Weighted cluster bounds for the t–Jz model on the biphenylene network at n = 2/3

Spin-½ electrons move on an infinite two-dimensional lattice with sites A, B, C, D, E and F in each cell, and the operators c are projected so that no site is doubly occupied. Each cell's bonds, with the far end's cell offset in brackets, are of four types:
  α (in hexagons): A–B, A–F, C–D, D–E, with t = 1, Jz = 1
  β (in hexagons): B–C, E–F, with t = 1, Jz = 1
  γ (between hexagons): D–A(1,0), with t = 1.5, Jz = 2.25
  δ (between hexagons): B–F(0,1), C–E(0,1), with t = 1.5, Jz = 2.25
Each site has three bonds.

  H = Σ_bonds [−t T_ij + Jz(Sᶻ_i Sᶻ_j − (1/4) n_i n_j)],

with T_ij = Σ_σ (c†_iσ c_jσ + h.c.), n_i = n_i↑ + n_i↓ and S_i the spin at i. There are n = 2/3 electrons per site, or 4 per cell, with any magnetization, and e is the ground-state energy per site. How well do clusters of 2 to 10 sites bound e from below?

Bounds are rounded outwards (lower ones down, upper ones up). Unless stated otherwise, gaps and percentages come from the printed numbers.

Single bonds. Sharing each site's terms equally among its bonds writes H − μ Σ n_i, with μ = 1.5, as a sum of two-site operators h.
  α, 4 per cell (1 = A, 2 = B): h = −T_12 + Sᶻ_1 Sᶻ_2 − 0.25 n_1 n_2 − 0.5(n_1 + n_2). With N = 0 to 2 electrons the lowest levels are 0, −1.5 and −1.5.
  β, 2 per cell (1 = B, 2 = C): the same h as α.
  γ, 1 per cell (1 = D, 2 = A): h = −1.5 T_12 + 2.25 Sᶻ_1 Sᶻ_2 − 0.5625 n_1 n_2 − 0.5(n_1 + n_2). The levels are 0, −2 and −2.125.
  δ, 2 per cell (1 = B, 2 = F): the same h as γ.
A cell has ⟨Σ n_i⟩ = 4, so e ≥ [4 × (−1.5) + 2 × (−1.5) − 2.125 + 2 × (−2.125) + 1.5 × 4]/6 = −1.5625.

Upper bounds come from trial states. Uncorrelated sites, filled at random, have energy −17/72. A Fermi sea with one fixed spin direction on each site (a net spin of 0.33 per site) gives e ≤ −1.0111. Separate strips holding 25/27 of the bonds, in matrix-product states of bond dimension 120, give e ≤ −1.1367. A gap is the distance from a lower bound to −1.1367, relative to the energy −17/72 + 1.1367 ≈ 0.9006 gained over the uncorrelated sites.

Anderson's clusters. Averaging a ground state over the lattice's symmetries keeps its energy and gives equivalent terms equal means. The equivalent sites are A ~ D and B ~ C ~ E ~ F. So if a cluster operator h has the same total coefficient, for each type of term, as one cell of H − μ Σ n_i, then 6e − 4μ = ⟨h⟩, which is at least the lowest level λ of h over all sectors of particle number and Sᶻ. Each bound has its own best μ, and a cluster's means refer to a mixture of the lowest states of h with the right density. Several clusters (I, II, …) may share h, and then their λ add. In equal sharing, each of them counts once for every symmetric copy that it has per cell. The table gives the lower bound on e when each total is shared equally, and when the shares are optimized. Sites are named by position, so B10 is site B of cell (1,0).
row | sites | shape | bonds | largest sector | equal weights | optimized | gap | seconds
(a) | B00 C00 E01; C00 D00 A10; A00 B00 F01 | path; path; path | 1β 1δ; 1α 1γ; 1α 1δ | 6 | −1.5494 | −1.5209 | 43% | 0.1
(b) | A00 B00 C00 F01; C00 D00 E00 A10 | star; star | 1α 1β 1δ; 2α 1γ | 12 | −1.3425 | −1.3345 | 22% | 0.2
(c) | B00 C00 D00 E01 A10; C00 D00 E00 E01 A10 | tree; tree | 1α 1β 1γ 1δ; 2α 1γ 1δ | 30 | −1.3530 | −1.3130 | 20% | 0.6
(d) | B00 C00 D00 E00 E01 A10 | tree | 2α 1β 1γ 1δ | 90 | −1.3541 | −1.3026 | 18% | 0.4
(e) | B00 C00 D00 E00 E01 F01 A10 | 4-ring, three dangling sites | 2α 2β 1γ 2δ | 210 | −1.2742 | −1.2468 | 12% | 0.9
(f) | B00 C00 C01 D01 E01 F01 E02 A11 | 4-ring, four dangling sites | 2α 2β 1γ 3δ | 560 | −1.2798 | −1.2396 | 11% | 2
(g) | A00 B00 C00 D00 E00 E01 F01 A10 | 4-ring, four dangling sites | 3α 2β 1γ 2δ | 560 | −1.2771 | −1.2367 | 11% | 2
(h) | A00 B00 C00 D00 E00 F00 E01 F01 A10 | 4-ring, 6-ring, one dangling site | 4α 3β 1γ 2δ | 1680 | −1.2849 | −1.2311 | 10% | 7
(i) | A00 B00 C00 D00 E00 D01 E01 F01 A10 | 4-ring, five dangling sites | 4α 2β 1γ 2δ | 1680 | −1.2631 | −1.2262 | 9.9% | 7
(j) | B00 C00 B01 C01 D01 E01 F01 E02 F02 A11 | two 4-rings, one dangling site | 2α 4β 1γ 4δ | 4200 | −1.2562 | −1.2274 | 10% | 16
With equal weights (c), (d), (f), (g) and (h) each lose to some smaller cluster. Optimized, (e) with 7 sites beats every equal-weight row. At equal size, optimized (i) beats (h) despite having fewer bonds.

Number the sites as listed, from 1. Row (b) has bonds α 12, β 23, δ 24 in I and α 12 23, γ 24 in II. Its optimized weights, at μ = 0.42, round to
  h on I = −2 T_12 − 2 T_23 − 3 T_24 + 2 Sᶻ_1 Sᶻ_2 + 2 Sᶻ_2 Sᶻ_3 + 4.5 Sᶻ_2 Sᶻ_4 − 0.5 n_1 n_2 − 0.5 n_2 n_3 − 1.125 n_2 n_4 − 0.09 n_1 − 1.21 n_2 − 0.09 n_3 − 0.29 n_4.
  h on II = −2(T_12 + T_23)/2 − 1.5 T_24 + 2(Sᶻ_1 Sᶻ_2 + Sᶻ_2 Sᶻ_3)/2 + 2.25 Sᶻ_2 Sᶻ_4 − 0.5(n_1 n_2 + n_2 n_3)/2 − 0.5625 n_2 n_4 − 0.61 n_2 − 0.14 n_4 − 0.09(n_1 + n_3)/2.
With 0, 1, 2, … electrons the lowest levels are about 0.00, −4.86, −6.457, −6.458, −5.93 on I; 0.00, −2.43, −3.229, −3.229, −2.97 on II. The proved minima give e ≥ [−6.4585 − 3.2292 + 0.42 × 4]/6 ≥ −1.3347. A separate certificate, not shown, has less rounded coefficients, and its own minima over all particle numbers give −1.3345.

Row (d) has bonds α 23 34, β 12, γ 36, δ 25. Its optimized weights, at μ = 0.13, round to
  h = −3.4 T_23 − 0.6 T_34 − 2 T_12 − 1.5 T_36 − 3 T_25 + 3.14 Sᶻ_2 Sᶻ_3 + 0.86 Sᶻ_3 Sᶻ_4 + 2 Sᶻ_1 Sᶻ_2 + 2.25 Sᶻ_3 Sᶻ_6 + 4.5 Sᶻ_2 Sᶻ_5 − 0.72 n_2 n_3 − 0.28 n_3 n_4 − 0.5 n_1 n_2 − 0.5625 n_3 n_6 − 1.125 n_2 n_5 − 0.49 n_3 + 0.23 n_6 − 0.05 n_1 − 0.98 n_2 + 0.3 n_4 + 0.21 n_5.
The levels are about 0.00, −5.67, −7.77, −8.298, −8.335, −8.07, −7.16. The proved minimum gives e ≥ [−8.3355 + 0.13 × 4]/6 ≥ −1.3026.

Row (i) has bonds α 12 34 45 67, β 23 78, γ 49, δ 28 37. In its certificate, at μ = 0.21, h is the sum over rows of the coefficient times the average of the operators.
operators | equal share | mean at equal shares (uncertified) | optimized coefficient, rounded
T_ij on α bonds, total −4:
  T_12 | 1/4 | 0.62 | −0.47
  T_34 | 1/4 | 0.35 | −2.06
  T_45 | 1/4 | 0.61 | −0.91
  T_67 | 1/4 | 0.60 | −0.56
T_ij on β bonds, total −2:
  T_23 | 1/2 | 0.34 | −1.24
  T_78 | 1/2 | 0.38 | −0.76
T_ij on δ bonds, total −3:
  T_28 | 1/2 | 0.59 | −0.87
  T_37 | 1/2 | 0.56 | −2.13
Sᶻ_i Sᶻ_j on α bonds, total 4:
  Sᶻ_1 Sᶻ_2 | 1/4 | −0.06 | 0.48
  Sᶻ_3 Sᶻ_4 | 1/4 | −0.03 | 2.17
  Sᶻ_4 Sᶻ_5 | 1/4 | −0.07 | 1.05
  Sᶻ_6 Sᶻ_7 | 1/4 | −0.07 | 0.3
n_i n_j on α bonds, total −1:
  n_1 n_2 | 1/4 | 0.35 | −0.6
  n_3 n_4 | 1/4 | 0.39 | 0.01
  n_4 n_5 | 1/4 | 0.34 | 0.05
  n_6 n_7 | 1/4 | 0.37 | −0.46
Sᶻ_i Sᶻ_j on β bonds, total 2:
  Sᶻ_2 Sᶻ_3 | 1/2 | −0.02 | 1.43
  Sᶻ_7 Sᶻ_8 | 1/2 | −0.03 | 0.57
n_i n_j on β bonds, total −0.5:
  n_2 n_3 | 1/2 | 0.40 | −0.4
  n_7 n_8 | 1/2 | 0.41 | −0.1
Sᶻ_i Sᶻ_j on δ bonds, total 4.5:
  Sᶻ_2 Sᶻ_8 | 1/2 | −0.08 | 1.43
  Sᶻ_3 Sᶻ_7 | 1/2 | −0.07 | 3.07
n_i n_j on δ bonds, total −1.125:
  n_2 n_8 | 1/2 | 0.35 | −0.22
  n_3 n_7 | 1/2 | 0.36 | −0.905
n_i on A and D, total −0.42:
  n_1 | 1/4 | 0.70 | 0.39
  n_4 | 1/4 | 0.61 | −1.06
  n_6 | 1/4 | 0.72 | 0.25
  n_9 | 1/4 | 0.64 | 0
n_i on B, C, E and F, total −0.84:
  n_2 | 1/5 | 0.63 | 0.21
  n_3 | 1/5 | 0.67 | −0.6
  n_5 | 1/5 | 0.71 | −0.31
  n_7 | 1/5 | 0.64 | 0.15
  n_8 | 1/5 | 0.68 | −0.29
The terms that leave no choice add −1.5 T_49 + 2.25 Sᶻ_4 Sᶻ_9 − 0.5625 n_4 n_9.
The levels are about 0.00, −4.07, −6.30, −7.48, −8.05, −8.198, −8.198, −8.196, −8.13, −7.64. The proved minimum gives e ≥ [−8.1981 + 0.21 × 4]/6 ≥ −1.2264. A separate certificate with less rounded coefficients gives −1.2262. Equal weights let ⟨T_12⟩ exceed ⟨T_34⟩ by 0.27, and the optimum brings both to about 0.50.

Reweighting (i) gains 0.0369, or 29% of its gap at equal weights. By the unrounded bounds of separate runs, reweighting only T_ij gives 37% of that gain, only n_i gives 11%, only Sᶻ_i Sᶻ_j gives 9% and only n_i n_j gives 1%. Reweighting all but T_ij gives 75%, all but n_i gives 91%, all but Sᶻ_i Sᶻ_j gives 85% and all but n_i n_j gives 98%.

The gap 0.0895 of (i) splits among the terms of H by the difference of their uncertified means:
term | coefficient per site | mean in the bound | in the best trial state | part of the gap
T_ij on α bonds | −2/3 | 0.497 | 0.337 | 0.107
T_ij on β bonds | −1/3 | 0.391 | 0.387 | 0.001
T_ij on γ bonds | −0.25 | 0.560 | 0.394 | 0.042
T_ij on δ bonds | −0.5 | 0.529 | 0.622 | −0.047
Sᶻ_i Sᶻ_j on α bonds | 2/3 | −0.064 | −0.078 | −0.009
n_i n_j on α bonds | −1/6 | 0.391 | 0.439 | −0.008
Sᶻ_i Sᶻ_j on β bonds | 1/3 | −0.050 | −0.038 | 0.004
n_i n_j on β bonds | −1/12 | 0.412 | 0.362 | 0.004
Sᶻ_i Sᶻ_j on γ bonds | 0.375 | −0.085 | −0.126 | −0.015
n_i n_j on γ bonds | −3/32 | 0.383 | 0.528 | −0.014
Sᶻ_i Sᶻ_j on δ bonds | 0.75 | −0.082 | −0.069 | 0.010
n_i n_j on δ bonds | −0.1875 | 0.384 | 0.305 | 0.015

Result: −1.2262 ≤ e ≤ −1.1367, a gap of 9.9%. The lower bound comes from the separate certificate for row (i). The best mean-field energy found, −1.0111, is too high by 0.1256 to 0.2151.